Positive kernels for the spin-1 chain with Heisenberg couplings 1/r³ and short-range Heisenberg bonds

Each site n ∈ ℤ has a spin Sₙ of length 1 (ħ = 1), and

H = Σₙ Σᵣ J(r) Sₙ·Sₙ₊ᵣ + Σₙ [0.5 Sₙ·Sₙ₊₁],

with J(r) = 1/r³ for every r ≥ 1. Bound the ground-state energy per site, e, with no cut-off on the range.

Bounds are rounded outwards (lower ones down, upper ones up), and each term of a lower bound, such as the self-energy, is rounded down. Gaps and percentages come from the printed numbers.

For a block of ℓ adjacent spins with total spin T, let Q(ℓ) = T² ≥ 0. Summed over positions, it holds each pair at distance r < ℓ with weight 2(ℓ − r), and each Sₙ² with weight ℓ. Since J = 1, 1/8, 1/27, 1/64, 1/125, 1/216, … is convex, the numbers a(ℓ) = [J(ℓ − 1) − 2J(ℓ) + J(ℓ + 1)]/2 are positive: a(4) ≈ 0.00689, a(5) ≈ 0.00213, a(6) ≈ 0.000828, a(7) ≈ 0.000376, …. Per site, the sum of a(ℓ)Q(ℓ) over ℓ ≥ 4 is ½G(0) Sₙ² + Σᵣ G(r) Sₙ·Sₙ₊ᵣ, where G equals J for r ≥ 3 and continues inwards along a straight line, G(2) = 101/1728, G(1) = 23/288 and G(0) = 175/1728. G is called a positive kernel because this operator is nonnegative.

Taking that operator out of H leaves J − G = 265/288 at r = 1 and 115/1728 at r = 2, the short-range terms, and the self-energy −(175/3456) Sₙ² = −175/1728. Apart from that constant, this is the sum of the translates of

K = (409/576) (S₁·S₂ + S₂·S₃) + (115/1728) S₁·S₃,

and so at least K's lowest level per site. The sectors of K begin at −2569/1728 ≈ −1.487 for total spin 0 (1 multiplet), −1783/864 ≈ −2.0637 for 1 (3), −139/216 ≈ −0.644 for 2 (2) and 2569/1728 ≈ 1.487 for 3 (1). So e ≥ −2.0637 − 0.1013 = −2.165.

A matrix-product state of bond dimension 24, with blocks of over 49 spins bounded piecewise by Cauchy–Schwarz, gives e ≤ −2.026. It has ⟨Q(4)⟩ = 1.43, ⟨Q(5)⟩ = 1.76, ⟨Q(6)⟩ = 1.53, ⟨Q(7)⟩ = 1.71 and ⟨Q(12)⟩ = 1.62. Its Σ a(ℓ)⟨Q(ℓ)⟩ over 4 ≤ ℓ ≤ 49 is 0.016, which is 12% of the gap from −2.026 down to −2.165.

Using only blocks with ℓ ≥ 6 gives G(0), …, G(4) ≈ 0.0249, 0.0215, 0.0181, 0.0147, 0.01137, so J − G ≈ 0.9785, 0.1069, 0.0223, 0.0043. Sharing each remaining term unevenly among its copies on five spins gives

K = 0.25 S₁·S₂ + 0.48925 S₂·S₃ + 0.48925 S₃·S₄ + 0.25 S₄·S₅ + 0.1069 S₂·S₄ + 0.01115 S₁·S₄ + 0.01115 S₂·S₅ + 0.0043 S₁·S₅.

The lowest sectors of K begin at −1.924 for total spin 0, −2.04902 for 1, −1.642 for 2 and −1.061 for 3. So e ≥ −2.0491 − 0.0249 (self-energy) − 0.0002 (rounding of the couplings) = −2.0742.

Below, couplings that fit in a cluster are bounded by minimizing over density matrices with equal left and right marginals. The longer ones are each set to their least value, −2 J(r), or absorbed in a kernel that equals J at those distances. It is the straight line, or an optimized one that may hold any squares of weighted sums of 25 adjacent spins. A gap is the distance to −2.026 as a fraction of |e| ≈ 2.026.

spins | ΣJ beyond the cluster | bond by bond | gap | straight line | gap | optimized | gap | its time
3 | 0.077 | −2.280 | 13% | −2.165 | 6.9% | −2.159 | 6.6% | 0.05 s
4 | 0.040 | −2.261 | 12% | −2.165 | 6.9% | −2.159 | 6.6% | 0.07 s
5 | 0.024 | −2.114 | 4.3% | −2.072 | 2.3% | −2.071 | 2.2% | 0.09 s
6 | 0.016 | −2.110 | 4.1% | −2.072 | 2.3% | −2.071 | 2.2% | 0.2 s
7 | 0.012 | −2.067 | 2.0% | −2.046 | 0.99% | −2.045 | 0.94% | 3 s

Altogether −2.045 ≤ e ≤ −2.026. The lower bound comes from the table's optimized entry for seven spins, by a separate certificate that is not printed. On seven spins the optimized kernel leaves a gap of 0.019, 2.2 times smaller than the 0.041 from bounding far bonds one by one. The kernels there, and the uncertified means of Sₙ·Sₙ₊ᵣ, are:

r | J | straight-line G | optimized G | mean with the optimized G | in the trial state
0 | – | 0.0097 | 0.0101 | – | –
1 | 1.0 | 0.0087 | 0.0097 | −1.417 | −1.401
2 | 0.13 | 0.0077 | 0.0088 | 0.792 | 0.725
3 | 0.037 | 0.0068 | 0.0078 | −0.677 | −0.530
4 | 0.016 | 0.0058 | 0.0066 | 0.603 | 0.369
5 | 0.0080 | 0.0048 | 0.0053 | −0.677 | −0.280
6 | 0.0046 | 0.0039 | 0.0041 | 0.792 | 0.209